He₂³⁺ at a bond length of 2: bounding the mean square of z from both sides by a moment bootstrap

An electron moves around two fixed nuclei on the z axis: A, of charge 2, at z = −1, and B, of charge 2, at z = 1. Its distances are a from A and b from B. E is the ground-state energy. In atomic units, without the constant Coulomb energy between A and B,
  H = −∇²/2 + V, with V = −2/a − 2/b.
Take it as known from a trial state that E ≤ −3.18433. The trial state's other means are not bounds, however. The task is to bound the mean square of z in the exact state, without a basis set.

Use the prolate spheroidal coordinates λ = (a + b)/2 and μ = (a − b)/2, and let p = λ² − μ², so that λ ≥ 1, −1 ≤ μ ≤ 1 and V = −4λ/p. The lowest state is unique and has no nodes, so it is a function of λ and μ that is even in μ. With Δ = ∇²,
  |∇λ|² = (λ² − 1)/p, |∇μ|² = (1 − μ²)/p, ∇λ·∇μ = 0, Δλ = 2λ/p, Δμ = −2μ/p.
The quantity to bound is the mean of O = λ²μ². In the trial state, which comes from a large variational calculation, this mean is about 0.92 (computed).

Let ψ be the lowest state, ⟨X⟩ the mean of X with weight |ψ|², and g = ∇ ln ψ. For any function f, ⟨f(H − E)⟩ = 0, which after integrating by parts reads
  ⟨f|g|²/2 + f(V − E) − Δf/4⟩ = 0.
For any vector field Y, integrating by parts gives
  ⟨Y·g + div Y/2⟩ = 0,
where div(h∇v) = ∇h·∇v + hΔv. Here Y and ∇f must stay bounded near the charges, have no jumps, and grow at most like a power, so that no boundary term is left. The bootstrap keeps a few of these identities, forgets that they come from a wave function, and allows any probability distribution of the configuration and of g that satisfies them. The bound is the most extreme mean of any allowed distribution. An identity that this distribution already satisfies can't improve it alone. One that it violates may not either, if other distributions tie with it. To prove a bound, add the identities with multipliers, so that f and Y become sums. Completing the square in g gives
  ⟨f(V − E) − Δf/4 + div Y/2 − |Y|²/(2f)⟩ ≤ 0, provided that f ≥ 0.
As f ≥ 0, this stays true with E raised to −3.18433. Call the function in these brackets U. Then if O + U ≥ C everywhere, ⟨O⟩ ≥ C, and if O − U ≤ C everywhere, ⟨O⟩ ≤ C. “Proved” means that this was verified rigorously for all configurations by Bernstein subdivision. Proved bounds are rounded outwards. Limits are for ε → 0⁺, and a vanishing probability can still add to a mean that is large there. The distributions are rounded, so they meet even the kept identities only to within about 3% of their terms.

Each round scans a list of 26 simple identities for single additions, taking each f with its matching Y. It also looks for groups, by adding all the identities up to some degree and, if they gain, dropping the least useful in turn. It sets aside additions that gain too little, are numerically doubtful, or would bring more than 6 new identities or 14 in all. Of the rest it keeps the one with the largest estimate of ln(old gap/new gap)/(n + 1), even if another has a better bound. Here n is the number of identities added, and the gap is to the trial state's mean of O. Any other additions shown are picked afterwards, and only if their bounds are worse and don't nearly tie. The tests on the distributions also come afterwards, and play no part in the choice.

First the lower bound. Start with (1) and (2):
  (1) f = 1: ⟨|g|²⟩/2 − 4⟨λ/p⟩ − E = 0.
  (2) Y = ∇λ: ⟨∇λ·g⟩ + ⟨λ/p⟩ = 0.
These alone give nothing beyond the range of O itself (computed).

Round 1. Some of the candidate identities:
  (3) Y = μ∇μ: ⟨μ∇μ·g⟩ + ⟨1/p⟩/2 − 3⟨μ²/p⟩/2 = 0.
  (4) f = λ: ⟨λ|g|²⟩/2 − ⟨λ/p⟩/2 − 4⟨λ²/p⟩ − E⟨λ⟩ = 0.
  (5) f = λ²: ⟨λ²|g|²⟩/2 + ⟨1/p⟩/2 − 3⟨λ²/p⟩/2 − 4⟨λ³/p⟩ − E⟨λ²⟩ = 0.
  (6) Y = λ²∇λ: ⟨λ²∇λ·g⟩ + 2⟨λ³/p⟩ − ⟨λ/p⟩ = 0.
  (7) f = λ³: ⟨λ³|g|²⟩/2 + 3⟨λ/p⟩/2 − 3⟨λ³/p⟩ − 4⟨λ⁴/p⟩ − E⟨λ³⟩ = 0.
  (8) Y = λ³∇λ: ⟨λ³∇λ·g⟩ + 5⟨λ⁴/p⟩/2 − 3⟨λ²/p⟩/2 = 0.
  (9) Y = λ∇λ: ⟨λ∇λ·g⟩ + 3⟨λ²/p⟩/2 − ⟨1/p⟩/2 = 0.
Adding identities to those kept so far would give (computed):
  (5) and (6): ⟨O⟩ ≥ 0.01
  (3): ⟨O⟩ ≥ 0.20
  (7) and (8): no gain (meaning under about 1% of what is left to gain)
  (3), (4) and (9): ⟨O⟩ ≥ 0.42
Keep (3), (4) and (9). Leaving one of them out would give, for example (computed):
  (3) and (4) alone: ⟨O⟩ ≥ 0.31
  (4) and (9) alone: ⟨O⟩ ≥ 0.02
With f = 1.3λ − 0.26 and Y = (0.1 + 3λ)∇λ − 2μ∇μ, ⟨O⟩ ≥ 0.39 is proved.
The allowed distribution with the smallest ⟨O⟩ is about this one (computed), which no wave function has:
  probability 0.5 at λ = 1.091, μ = 0.77 (0.32 from B), with g = −2.91∇λ + 1.33∇μ
  probability 0.46 at λ = 1.6, μ = 0 (in the midplane), with g = −2.69∇λ
  probability 0.04 at λ = 1.19, μ = 1 (on the axis, 0.19 from B), with g = −2.85∇λ + 1.55∇μ

Round 2. Some of the candidate identities, tested on this distribution with E = −3.18433:
  (5) as above.
    Here the left side is 3.99 + 0.56 − 2.39 − 7.94 + 5.83 ≈ 0.05.
  (6) as above.
    Here the left side is −2.64 + 3.97 − 1.32 ≈ 0.01.
  (10) Y = λμ²∇λ: ⟨λμ²∇λ·g⟩ + 3⟨λ²μ²/p⟩/2 − ⟨μ²/p⟩/2 = 0.
    Here the left side is −0.44 + 1.09 − 0.30 ≈ 0.35.
  (11) Y = μ²∇λ: ⟨μ²∇λ·g⟩ + ⟨λμ²/p⟩ = 0.
    Here the left side is −0.389 + 0.656 ≈ 0.267.
  (12) f = μ²: ⟨μ²|g|²⟩/2 − ⟨1/p⟩/2 + 3⟨μ²/p⟩/2 − 4⟨λμ²/p⟩ − E⟨μ²⟩ = 0.
    Here the left side is 0.74 − 0.56 + 0.89 − 2.62 + 1.07 ≈ −0.48.
Adding identities to those kept so far would give (computed):
  (5) and (6): no gain
  (10): ⟨O⟩ ≥ 0.65
  (11): ⟨O⟩ ≥ 0.56
  (11) and (12): ⟨O⟩ ≥ 0.56
Keep (10). With f = 1.73 and Y = (3.6 + λμ²)∇λ − 2.6μ∇μ, ⟨O⟩ ≥ 0.63 is proved.
The allowed distribution with the smallest ⟨O⟩ is about this one (computed), which no wave function has:
  probability 0.52 at λ = 1.111, μ = 0.71 (0.40 from B), with g = −2.4∇λ + 1.07∇μ
  probability 0.32 at λ = 1.49, μ = 0 (in the midplane), with g = −2.08∇λ
  probability 0.16 at λ = 1.43, μ = 1 (on the axis, 0.43 from B), with g = −2.91∇λ + 1.5∇μ
  probability 0.045ε at λ = 1/ε + 1, μ = 0 (far away, in the midplane), with g = −2.08∇λ

Round 3. Some of the candidate identities, tested on this distribution with E = −3.18433:
  (11) as above.
    Here the left side is −0.667 + 0.618 ≈ −0.049.
  (13) f = λ²μ²: ⟨λ²μ²|g|²⟩/2 − ⟨λ²/p⟩/2 + ⟨μ²/p⟩/2 − 4⟨λ³μ²/p⟩ − E⟨λ²μ²⟩ = 0.
    Here the left side is 1.81 − 0.76 + 0.26 − 3.76 + 2.07 ≈ −0.38.
  (14) Y = λ²μ²∇λ: ⟨λ²μ²∇λ·g⟩ + 2⟨λ³μ²/p⟩ − ⟨λμ²/p⟩ = 0.
    Here the left side is −1.20 + 1.88 − 0.62 ≈ 0.06.
  (15) Y = λμ∇μ: ⟨λμ∇μ·g⟩ + ⟨λ/p⟩/2 − 3⟨λμ²/p⟩/2 = 0.
    Here the left side is 0.298 + 0.612 − 0.927 ≈ −0.017.
  (16) Y = λμ⁴∇λ: ⟨λμ⁴∇λ·g⟩ + 3⟨λ²μ⁴/p⟩/2 − ⟨μ⁴/p⟩/2 = 0.
    Here the left side is −0.779 + 0.805 − 0.167 ≈ −0.141.
  (5) as above.
    Here the left side tends to +∞.
  (6) as above.
    Here the left side tends to −∞.
Adding identities to those kept so far would give (computed):
  (11): ⟨O⟩ ≥ 0.649
  (13) and (14): ⟨O⟩ ≥ 0.649
  (15): ⟨O⟩ ≥ 0.661
  (16): ⟨O⟩ ≥ 0.713
  (5) and (6): ⟨O⟩ ≥ 0.654
Keep (16). With f = 1.89 and Y = (3.68 + 2.1λμ² − λμ⁴)∇λ − 2.8μ∇μ, ⟨O⟩ ≥ 0.7 is proved.
The allowed distribution with the smallest ⟨O⟩ is about this one (computed), which no wave function has:
  probability 0.515 at λ = 1.255, μ = 0.82 (0.44 from B), with g = −2.58∇λ + 1.21∇μ
  probability 0.33 at λ = 1.13, μ = 0 (in the midplane), with g = −1.95∇λ
  probability 0.14 at λ = 1.307, μ = 0.82 (0.49 from B), with g = −2.61∇λ + 1.21∇μ
  probability 0.015 at λ = 1, μ = 0.82 (between A and B, 0.18 from B), with g = −2.45∇λ + 1.21∇μ
  probability 0.084ε at λ = 1/ε + 1, μ = 0 (far away, in the midplane), with g = −1.95∇λ

Round 4. Some of the candidate identities, tested on this distribution with E = −3.18433:
  (12) as above.
    Here the left side is 1.07 − 0.50 + 0.76 − 2.52 + 1.43 ≈ 0.24.
  (11) as above.
    Here the left side is −0.737 + 0.631 ≈ −0.106.
  (5) as above.
    Here the left side tends to +∞.
  (6) as above.
    Here the left side tends to −∞.
Adding identities to those kept so far would give (computed):
  (5), (11) and (12): ⟨O⟩ ≥ 0.756
  (5) and (6): ⟨O⟩ ≥ 0.731
Keep (5), (11) and (12). Leaving one of them out would give, for example (computed):
  (11) and (12) alone: ⟨O⟩ ≥ 0.735
  (5) and (12) alone: ⟨O⟩ ≥ 0.732
With f = 3.07 − 0.48λ + 0.04λ² + 0.4μ² and Y = (5.62 − 0.5λ + 1.2μ² + 1.6λμ² − 0.6λμ⁴)∇λ − 4.2μ∇μ, ⟨O⟩ ≥ 0.753 is proved.

Now the upper bound. Start with (1) and (2).
No bound is found with these alone, so the search first adds (7) and (8).
With f = 0.18λ³ − 0.16 and Y = (0.2 + 0.2λ³)∇λ, ⟨O⟩ ≤ 3.6 is proved.

Round 1. Some of the candidate identities:
  (17) Y = λ²μ∇μ: ⟨λ²μ∇μ·g⟩ + ⟨λ²/p⟩/2 − 3⟨λ²μ²/p⟩/2 = 0.
Adding identities to those kept so far would give (computed):
  (6): ⟨O⟩ ≤ 3.26
  (17): ⟨O⟩ ≤ 1.61
  (3): ⟨O⟩ ≤ 2.18
Keep (17). With f = 0.37 + 0.21λ³ and Y = (1 + 0.4λ³)∇λ − 1.5λ²μ∇μ, ⟨O⟩ ≤ 1.63 is proved.
The allowed distribution with the largest ⟨O⟩ is about this one (computed), which no wave function has:
  probability 0.75 at λ = 1.319, μ = 0.81 (0.51 from B), with g = −2.25∇λ + 2.48∇μ
  probability 0.13 at λ = 2.26, μ = 1 (on the axis, 1.3 from B), with g = −2.01∇λ + 2.74∇μ
  probability 0.12 at λ = 1, μ = 0.85 (between A and B, 0.15 from B), with g = −2.41∇λ + 2.2∇μ

Round 2. Some of the candidate identities, tested on this distribution with E = −3.18433:
  (3) as above.
    Here the left side is 0.70 + 0.58 − 1.20 ≈ 0.08.
  (14) as above.
    Here the left side is −2.65 + 3.44 − 0.98 ≈ −0.19.
  (13) as above.
    Here the left side is 3.87 − 0.90 + 0.40 − 6.88 + 5.12 ≈ 1.61.
  (4) as above.
    Here the left side is 3.56 − 0.71 − 7.19 + 4.47 ≈ 0.13.
  (9) as above.
    Here the left side is −2.11 + 2.70 − 0.58 ≈ 0.01.
Adding identities to those kept so far would give (computed):
  (3): ⟨O⟩ ≤ 1.59
  (4) and (9): no gain
  (13) and (14): ⟨O⟩ ≤ 1.13
Keep (13) and (14). Leaving one of them out would give, for example (computed):
  (14) alone: ⟨O⟩ ≤ 1.56
  (13) alone: ⟨O⟩ ≤ 1.37
With f = −0.033 + 0.12λ³ + 0.5λ²μ² and Y = (0.28 + 0.3λ³ + 0.9λ²μ²)∇λ − 1.05λ²μ∇μ, ⟨O⟩ ≤ 1.13 is proved.
The allowed distribution with the largest ⟨O⟩ is about this one (computed), which no wave function has:
  probability 0.83 at λ = 1.266, μ = 0.62 (0.65 from B), with g = −2.78∇λ + 2.01∇μ
  probability 0.17 at λ = 1.9, μ = 1 (on the axis, 0.90 from B), with g = −2.15∇λ + 1.46∇μ
  probability ε at λ = 1 + ε, μ = 1 (at B), with g = −2.52∇λ + 1.79∇μ
  probability 0.082ε³ at λ = 1/ε + 1, μ = 1 (far away, on the axis, on the side of B), with g = −2.5∇λ

Round 3. Some of the candidate identities, tested on this distribution with E = −3.18433:
  (4) as above.
    Here the left side is 3.83 − 0.74 − 7.31 + 4.37 ≈ 0.15.
  (9) as above.
    Here the left side is −2.14 + 2.74 − 0.62 ≈ −0.02.
  (11) as above.
    Here the left side is −0.804 + 0.955 ≈ 0.151.
  (3) as above.
    Here the left side is 0.52 + 0.62 − 1.24 ≈ −0.10.
Adding identities to those kept so far would give (computed):
  (4) and (9): ⟨O⟩ ≤ 1.085
  (11): ⟨O⟩ ≤ 1.056
  (9): no gain
  (3): ⟨O⟩ ≤ 1.050
Keep (3). With f = 0.514 + 0.008λ³ + 0.7λ²μ² and Y = (1.43 − 0.006λ³ + 1.4λ²μ²)∇λ + (−1.4μ − 0.7λ²μ)∇μ, ⟨O⟩ ≤ 1.056 is proved.
The allowed distribution with the largest ⟨O⟩ is about this one (computed), which no wave function has:
  probability 0.567 at λ = 1.382, μ = 0.54 (0.84 from B), with g = −2.37∇λ + 1.6∇μ
  probability 0.22 at λ = 1.04, μ = 0.74 (0.30 from B), with g = −2.4∇λ + 1.7∇μ
  probability 0.17 at λ = 1.24, μ = 1 (on the axis, 0.24 from B), with g = −2.22∇λ + 1.54∇μ
  probability 0.043 at λ = 2.8, μ = 1 (on the axis, 1.8 from B), with g = −1.99∇λ + 1.11∇μ

Round 4. Some of the candidate identities, tested on this distribution with E = −3.18433:
  (11) as above.
    Here the left side is −0.727 + 0.786 ≈ 0.059.
  (5) as above.
    Here the left side is 4.02 + 0.54 − 2.48 − 8.52 + 6.11 ≈ −0.33.
  (4) as above.
    Here the left side is 2.82 − 0.66 − 6.60 + 4.28 ≈ −0.16.
  (9) as above.
    Here the left side is −1.84 + 2.48 − 0.54 ≈ 0.10.
Adding identities to those kept so far would give (computed):
  (5) and (11): ⟨O⟩ ≤ 1.023
  (4) and (9): ⟨O⟩ ≤ 1.048
Keep (5) and (11). Leaving one of them out would give, for example (computed):
  (11) alone: ⟨O⟩ ≤ 1.043
  (5) alone: ⟨O⟩ ≤ 1.048
With f = 0.474 − 0.06λ² + 0.078λ³ + 0.7λ²μ² and Y = (0.85 + 0.7μ² + 0.18λ³ + 1.3λ²μ²)∇λ + (−0.5μ − 1.3λ²μ)∇μ, ⟨O⟩ ≤ 1.028 is proved.

Together, 0.753 ≤ ⟨O⟩ ≤ 1.028.